Adsorbed layer on the square lattice, with V₁, V₂, V₃ and W

The infinite square lattice consists of the integer points (x, y), with metric R² = x² + y². Each site has an occupation n = 0 or 1, and H = Σ V nᵢnⱼ + Σ W nᵢnⱼnₖ, counting each pair once, with couplings labelled by symmetry class. The particles model adatoms on the hollow sites of an fcc(100) face, ignoring any lower symmetry of the substrate. W acts on every image of the right triangle (0,0), (1,0), (0,1) (4 per site).

class | R² | example | pairs per site
1 | 1 | (0,0) to (1,0) | 2
2 | 2 | (0,0) to (1,1) | 2
3 | 4 | (0,0) to (2,0) | 2

Bound the least energy per site E₀ at each coverage θ from 0 to 1, for (V₁, V₂, V₃, W) = (20, 4, 1, −3), (−5, 2, 1, 1), (12, 4, 3, 1), (8, 5, 1, 1) and (8, 3, 5, 3).

With spatial averages θ = ⟨n⟩, P = ⟨nᵢnⱼ⟩ and T = ⟨nᵢnⱼnₖ⟩, the energy per site is E = 2V₁P₁ + 2V₂P₂ + 2V₃P₃ + 4WT. An inequality that holds in every state of a small cluster can be averaged over all the cluster's symmetry images. That makes it a linear constraint on these moments in any configuration, periodic or not. Below, a, b, c, … are the values on a cluster's sites, in order, and brackets give the classes of their pairs. Coexisting domains of two structures attain the chord between their points (θ, E). Kanamori's method proves a chord to be E₀ by writing E minus the chord as a sum of nonnegative terms.

For (20, 4, 1, −3), E = 40P₁ + 8P₂ + 2P₃ − 12T. A search of periodic cells suggests these structures, with moments (θ, P₁, P₂, P₃, T):
I: the empty lattice; (0, 0, 0, 0, 0); E = 0
II: particles only where 2x − y ≡ 0 mod 5 (5-site √5×√5 cell); (1/5, 0, 0, 0, 0); E = 0
III: particles only where 2x + y ≡ 0 mod 4 (4-site cell); (1/4, 0, 0, 1/8, 0); E = 1/4
IV: particles only where x − y ≡ 0 mod 3 (3-site cell); (1/3, 0, 1/6, 0, 0); E = 4/3
V: particles only where x + y ≡ 0 mod 2 (2-site √2×√2 cell); (1/2, 0, 1/2, 1/2, 0); E = 5
VI: the full lattice; (1, 1, 1, 1, 1); E = 38

On the right triangle a (0,0), b (1,0), c (0,1) [ab, ac in class 1; abc in T], ⟨ab(1−c) + ac(1−b)⟩ = 2P₁ − 2T, so L₁ = P₁ − T ≥ 0.
Chord I–II is exact, as E = 12L₁ + 28P₁ + 8P₂ + 2P₃ ≥ 0.
On the centred square a (0,−1), b (−1,0), c (0,0), d (1,0), e (0,1) [ac, bc, cd, ce in class 1; ab, ad, be, de in 2; ae, bd in 3], the integer N = a+b+c+d+e has ⟨N⟩ = 5θ and ⟨N²⟩ = 5θ + 8P₁ + 8P₂ + 4P₃, so (N−1)(N−2) ≥ 0 gives L₂ = 1 − 5θ + 4P₁ + 4P₂ + 2P₃ ≥ 0.
Chord II–III is exact, as E − (5θ − 1) = 12L₁ + L₂ + 24P₁ + 4P₂ ≥ 0.
On the square a (0,0), b (1,0), c (0,1), d (1,1) [ab, ac, bd, cd in 1; ad, bc in 2], N = a+b+c+d has ⟨N⟩ = 4θ and ⟨N²⟩ = 4θ + 8P₁ + 4P₂, so (N−1)(N−2) ≥ 0 gives L₃ = 1 − 4θ + 4P₁ + 2P₂ ≥ 0.
Chord III–IV is exact, as E − (13θ − 3) = 12L₁ + L₂ + 2L₃ + 16P₁ ≥ 0.
On (0,0), (2,0), (1,1) [ac, bc in 2; ab in 3], (a+b−c)(a+b−c−1) ≥ 0 gives L₄ = θ − 2P₂ + P₃ ≥ 0.
Chord IV–V is exact, as E − (22θ − 6) = 12L₁ + 6L₃ + 2L₄ + 4P₁ ≥ 0.
On (0,0), (1,0) [in class 1], L₅ = ⟨(1−a)(1−b)⟩ = 1 − 2θ + P₁ ≥ 0.
On (0,0), (1,0), (0,1) [ab, ac in 1; bc in 2; abc in T], L₆ = ⟨(1−a)(1−b)(1−c)⟩ = 1 − 3θ + 2P₁ + P₂ − T ≥ 0.
Chord V–VI is exact, as E − (66θ − 28) = 2L₄ + 16L₅ + 12L₆ ≥ 0.

So at chemical potential μ the ground state has θ = 1/5 for 0 < μ < 5, θ = 1/4 for 5 < μ < 13, θ = 1/3 for 13 < μ < 22 and θ = 1/2 for 22 < μ < 66. A linear program at fixed θ also bounds E₀, starting from the range that the one-site moment leaves each term alone (Fréchet's inequalities). The table gives its bound at the θ of II, III, IV and V as larger clusters are admitted, and the worst gap there, relative to the 6 by which V beats a random arrangement with the same θ, which has E = 11.

θ | 1/5 | 1/4 | 1/3 | 1/2 | gap
each term alone (Fréchet) | −12/5 | −3 | −4 | −6 | 183%
plus L on ≤ 3 sites | 0 | 0 | 0 | 5 | 22%
plus L on ≤ 4 sites | 0 | 0 | 4/3 | 5 | 4.2%
plus L on ≤ 5 sites | 0 | 1/4 | 4/3 | 5 | 0

For (−5, 2, 1, 1), E = −10P₁ + 4P₂ + 2P₃ + 4T. The candidates are:
I: θ = 0, E = 0
VII: particles only where y ≡ 0 mod 3 (3-site cell); (1/3, 1/6, 0, 1/6, 0); E = −4/3
VIII: particles only where y ≡ 0 mod 2 (2-site cell); (1/2, 1/4, 0, 1/2, 0); E = −3/2
IX: vacancies only where 3x + 2y ≡ 0, 1, 3, 10 mod 12 (12-site cell); (2/3, 1/2, 5/12, 1/3, 1/3); E = −4/3
X: vacancies only at (0,0), (1,2), with periods (2,2), (2,−2) (8-site 2√2×2√2 cell); (3/4, 9/16, 1/2, 1/2, 3/8); E = −9/8
VI: θ = 1, E = 0

On the sites of L₁, L₇ = ⟨a(1−b)(1−c)⟩ = θ − 2P₁ + T ≥ 0.
On a (−1,0), b (0,0), c (1,0), d (0,1) [ab, bc, bd in 1; ad, cd in 2; ac in 3], N = a−b+c+d has ⟨N⟩ = 2θ and ⟨N²⟩ = 4θ − 6P₁ + 4P₂ + 2P₃, so N(N−1) ≥ 0 gives L₈ = θ − 3P₁ + 2P₂ + P₃ ≥ 0.
Chord I–VII is exact, as E + 4θ = 2L₇ + 2L₈ + 2T ≥ 0.
On the sites of L₂, N = a+b−c+d+e has ⟨N⟩ = 3θ and ⟨N²⟩ = 5θ − 8P₁ + 8P₂ + 4P₃, so (N−1)(N−2) ≥ 0 gives L₉ = 1 − 2θ − 4P₁ + 4P₂ + 2P₃ ≥ 0.
Chord VII–VIII is exact, as E − (−θ − 1) = 3L₇ + L₉ + T ≥ 0.
On the square a (0,−1), b (−1,0), c (1,0), d (0,1) [ab, ac, bd, cd in 2; ad, bc in 3], N = a+b+c+d has ⟨N⟩ = 4θ and ⟨N²⟩ = 4θ + 8P₂ + 4P₃, so (N−2)(N−3) ≥ 0 gives L₁₀ = 3 − 8θ + 4P₂ + 2P₃ ≥ 0.
Chord VIII–IX is exact, as E − (θ − 2) = 4L₇ + (1/2)L₉ + (1/2)L₁₀ ≥ 0.
On the sites of L₂, N = a+b−c+d+e has ⟨N⟩ = 3θ and ⟨N²⟩ = 5θ − 8P₁ + 8P₂ + 4P₃, so (N−2)(N−3) ≥ 0 gives L₁₁ = 3 − 5θ − 4P₁ + 4P₂ + 2P₃ ≥ 0.
Chord IX–X is exact, as E − ((5/2)θ − 3) = 4L₇ + (1/2)L₁₀ + (1/2)L₁₁ ≥ 0.
On (0,0), (2,0) [in class 3], L₁₂ = ⟨(1−a)(1−b)⟩ = 1 − 2θ + P₃ ≥ 0.
Chord X–VI is exact, as E − ((9/2)θ − 9/2) = 2L₆ + 6L₇ + (1/2)L₁₁ + L₁₂ ≥ 0.
So θ = 1/3 for −4 < μ < −1, θ = 1/2 for −1 < μ < 1, θ = 2/3 for 1 < μ < 5/2 and θ = 3/4 for 5/2 < μ < 9/2. At θ = 1/3 the linear program's bound, with Fréchet's inequalities always kept, drops from −4/3 to −2 without L₇. No other single L matters there.

For (12, 4, 3, 1), E = 24P₁ + 8P₂ + 6P₃ + 4T. The candidates are:
I: θ = 0, E = 0
II: θ = 1/5, E = 0
IV: θ = 1/3, E = 4/3
XI: particles only where 2x + y ≡ 0, 1 mod 4 (4-site cell); (1/2, 1/8, 1/4, 1/4, 0); E = 13/2
XII: vacancies only where x − y ≡ 0 mod 3 (3-site cell); (2/3, 1/3, 1/2, 1/3, 1/6); E = 44/3
XIII: vacancies only where 2x − y ≡ 0 mod 5 (5-site √5×√5 cell); (4/5, 3/5, 3/5, 3/5, 2/5); E = 122/5
VI: θ = 1, E = 42

Chord I–II is exact, as E = 24P₁ + 8P₂ + 6P₃ + 4T ≥ 0.
Chord II–IV is exact, as E − (10θ − 2) = 2L₂ + 16P₁ + 2P₃ + 4T ≥ 0.
On (0,0), (1,0), (2,0) [ab, bc in 1; ac in 3], (a+b+c−1)(a+b+c−2) ≥ 0 gives L₁₃ = 1 − 3θ + 2P₁ + P₃ ≥ 0.
On the sites of L₂, N = a+b+2c+d+e has ⟨N⟩ = 6θ and ⟨N²⟩ = 8θ + 16P₁ + 8P₂ + 4P₃, so (N−2)(N−3) ≥ 0 gives L₁₄ = 3 − 11θ + 8P₁ + 4P₂ + 2P₃ ≥ 0.
Chord IV–XI is exact, as E − (31θ − 9) = 2L₃ + 4L₁₃ + L₁₄ + 4T ≥ 0.
On the square a (0,0), b (1,0), c (0,1), d (1,1), add these lines, whose means follow the arrows:
  a + b + c + d → 4θ
  −2(ab + ac + bd + cd) → −8P₁
  −2(ad + bc) → −4P₂
  3(abc + abd + acd + bcd) → 12T
Over 2⁴ states the least sum is 0, so L₁₅ = θ − 2P₁ − P₂ + 3T ≥ 0.
On the sites of L₂, N = a+b+2c+d+e has ⟨N⟩ = 6θ and ⟨N²⟩ = 8θ + 16P₁ + 8P₂ + 4P₃, so (N−3)(N−4) ≥ 0 gives L₁₆ = 6 − 17θ + 8P₁ + 4P₂ + 2P₃ ≥ 0.
Chord XI–XII is exact, as E − (49θ − 18) = 8L₆ + 4L₁₃ + 4L₁₅ + L₁₆ ≥ 0.
On the sites of L₆, ⟨b(1−a)(1−c) + c(1−a)(1−b)⟩ = 2θ − 2P₁ − 2P₂ + 2T, so L₁₇ = θ − P₁ − P₂ + T ≥ 0.
On the sites of L₂, N = a+b+c+d+e has ⟨N⟩ = 5θ and ⟨N²⟩ = 5θ + 8P₁ + 8P₂ + 4P₃, so (N−3)(N−4) ≥ 0 gives L₁₈ = 6 − 15θ + 4P₁ + 4P₂ + 2P₃ ≥ 0.
Chord XII–XIII is exact, as E − (73θ − 34) = 16L₅ + 4L₁₇ + 3L₁₈ ≥ 0.
Chord XIII–VI is exact, as E − (88θ − 46) = 32L₅ + 8L₆ + 12L₇ + 6L₁₂ ≥ 0.
So θ = 1/5 for 0 < μ < 10, θ = 1/3 for 10 < μ < 31, θ = 1/2 for 31 < μ < 49, θ = 2/3 for 49 < μ < 73 and θ = 4/5 for 73 < μ < 88. At θ = 1/2 the linear program's bound drops from 13/2 to 6 without L₁₃. No other single L matters there.

For (8, 5, 1, 1), E = 16P₁ + 10P₂ + 2P₃ + 4T. The candidates are:
I: θ = 0, E = 0
II: θ = 1/5, E = 0
III: θ = 1/4, E = 1/4
XIV: particles only where 2x − y ≡ 0, 2 mod 5 (5-site √5×√5 cell); (2/5, 1/10, 1/10, 1/10, 0); E = 14/5
VIII: θ = 1/2, E = 5
XV: vacancies only where 2x − y ≡ 0, 2 mod 5 (5-site √5×√5 cell); (3/5, 3/10, 3/10, 3/10, 1/10); E = 44/5
XVI: vacancies only where 2x + y ≡ 0 mod 4 (4-site cell); (3/4, 1/2, 1/2, 5/8, 1/4); E = 61/4
XIII: θ = 4/5, E = 92/5
VI: θ = 1, E = 32

Chord I–II is exact, as E = 16P₁ + 10P₂ + 2P₃ + 4T ≥ 0.
Chord II–III is exact, as E − (5θ − 1) = L₂ + 12P₁ + 6P₂ + 4T ≥ 0.
Chord III–XIV is exact, as E − (17θ − 4) = L₂ + 3L₃ + 4T ≥ 0.
On the sites of L₂, N = a+b+c+d+e has ⟨N⟩ = 5θ and ⟨N²⟩ = 5θ + 8P₁ + 8P₂ + 4P₃, so (N−2)(N−3) ≥ 0 gives L₁₉ = 3 − 10θ + 4P₁ + 4P₂ + 2P₃ ≥ 0.
Chord XIV–VIII is exact, as E − (22θ − 6) = 3L₃ + L₁₉ + 4T ≥ 0.
Chord VIII–XV is exact, as E − (38θ − 14) = 11L₆ + 5L₁₅ + L₁₉ ≥ 0.
Chord XV–XVI is exact, as E − (43θ − 17) = 11L₆ + 5L₁₅ + L₁₈ ≥ 0.
Chord XVI–XIII is exact, as E − (63θ − 32) = 20L₅ + 6L₆ + 10L₇ + L₁₈ ≥ 0.
Chord XIII–VI is exact, as E − (68θ − 36) = 24L₅ + 10L₆ + 14L₇ + 2L₁₂ ≥ 0.
So θ = 1/5 for 0 < μ < 5, θ = 1/4 for 5 < μ < 17, θ = 2/5 for 17 < μ < 22, θ = 1/2 for 22 < μ < 38, θ = 3/5 for 38 < μ < 43, θ = 3/4 for 43 < μ < 63 and θ = 4/5 for 63 < μ < 68. At θ = 1/2 the linear program's bound drops from 5 to 19/4 without L₁₉. No other single L matters there.

For (8, 3, 5, 3), E = 16P₁ + 6P₂ + 10P₃ + 12T. The candidates are:
I: θ = 0, E = 0
II: θ = 1/5, E = 0
IV: θ = 1/3, E = 1
XVII: particles only at (0,0), (2,0), (1,1), (1,2), with periods (3,0), (0,3) (9-site 3×3 cell); (4/9, 1/9, 2/9, 1/9, 0); E = 38/9
XI: θ = 1/2, E = 6
XII: θ = 2/3, E = 41/3
XIII: θ = 4/5, E = 24
VI: θ = 1, E = 44

Chord I–II is exact, as E = 16P₁ + 6P₂ + 10P₃ + 12T ≥ 0.
Chord II–IV is exact, as E − ((15/2)θ − 3/2) = (3/2)L₂ + 10P₁ + 7P₃ + 12T ≥ 0.
On a (−1,0), b (0,0), c (1,0), d (0,1) [bd in 1; ad, cd in 2; ac in 3; abd, bcd in T], L₂₀ = ⟨abc + ac(1−b)(1−d) + d(1−a)(1−b)(1−c)⟩ = θ − P₁ − 2P₂ + P₃ + 2T ≥ 0.
On a (0,0), b (1,0), c (2,0), d (0,1), e (1,1), f (2,1), g (0,2), k (1,2), l (2,2), add:
  −(b + d + f + k) − 2(a + c + e + g + l) → −14θ
  ab + ad + bc + cf + dg + fl + gk + kl → 8P₁
  ae + ce + eg + el → 4P₂
  ac + ag + cl + gl → 4P₃
  bde + bef + dek + efk → 4T
Over 2⁹ states the least sum is −4, so L₂₁ = 2 − 7θ + 4P₁ + 2P₂ + 2P₃ + 2T ≥ 0.
Chord IV–XVII is exact, as E − (29θ − 26/3) = (4/3)L₂₀ + (13/3)L₂₁ + (2/3)T ≥ 0.
On the centred square a (0,−1), b (−1,0), c (0,0), d (1,0), e (0,1), add:
  −(a + b + c + d + e) → −5θ
  ae + bd → 2P₃
  abc + acd + bce + cde → 4T
Over 2⁵ states the least sum is −2, so L₂₂ = 2 − 5θ + 2P₃ + 4T ≥ 0.
Chord XVII–XI is exact, as E − (32θ − 10) = 2L₁₃ + 3L₂₁ + L₂₂ + 2T ≥ 0.
Chord XI–XII is exact, as E − (46θ − 17) = 7L₆ + 2L₁₃ + L₁₅ + 4L₂₂ ≥ 0.
Chord XII–XIII is exact, as E − ((155/2)θ − 38) = 10L₅ + L₁₂ + 12L₁₇ + (9/2)L₁₈ ≥ 0.
Chord XIII–VI is exact, as E − (100θ − 56) = 40L₅ + 6L₆ + 18L₇ + 10L₁₂ ≥ 0.
So θ = 1/5 for 0 < μ < 15/2, θ = 1/3 for 15/2 < μ < 29, θ = 4/9 for 29 < μ < 32, θ = 1/2 for 32 < μ < 46, θ = 2/3 for 46 < μ < 155/2 and θ = 4/5 for 155/2 < μ < 100.

The searches whose results were kept took 0.4 s, with candidate clusters and inequalities already listed.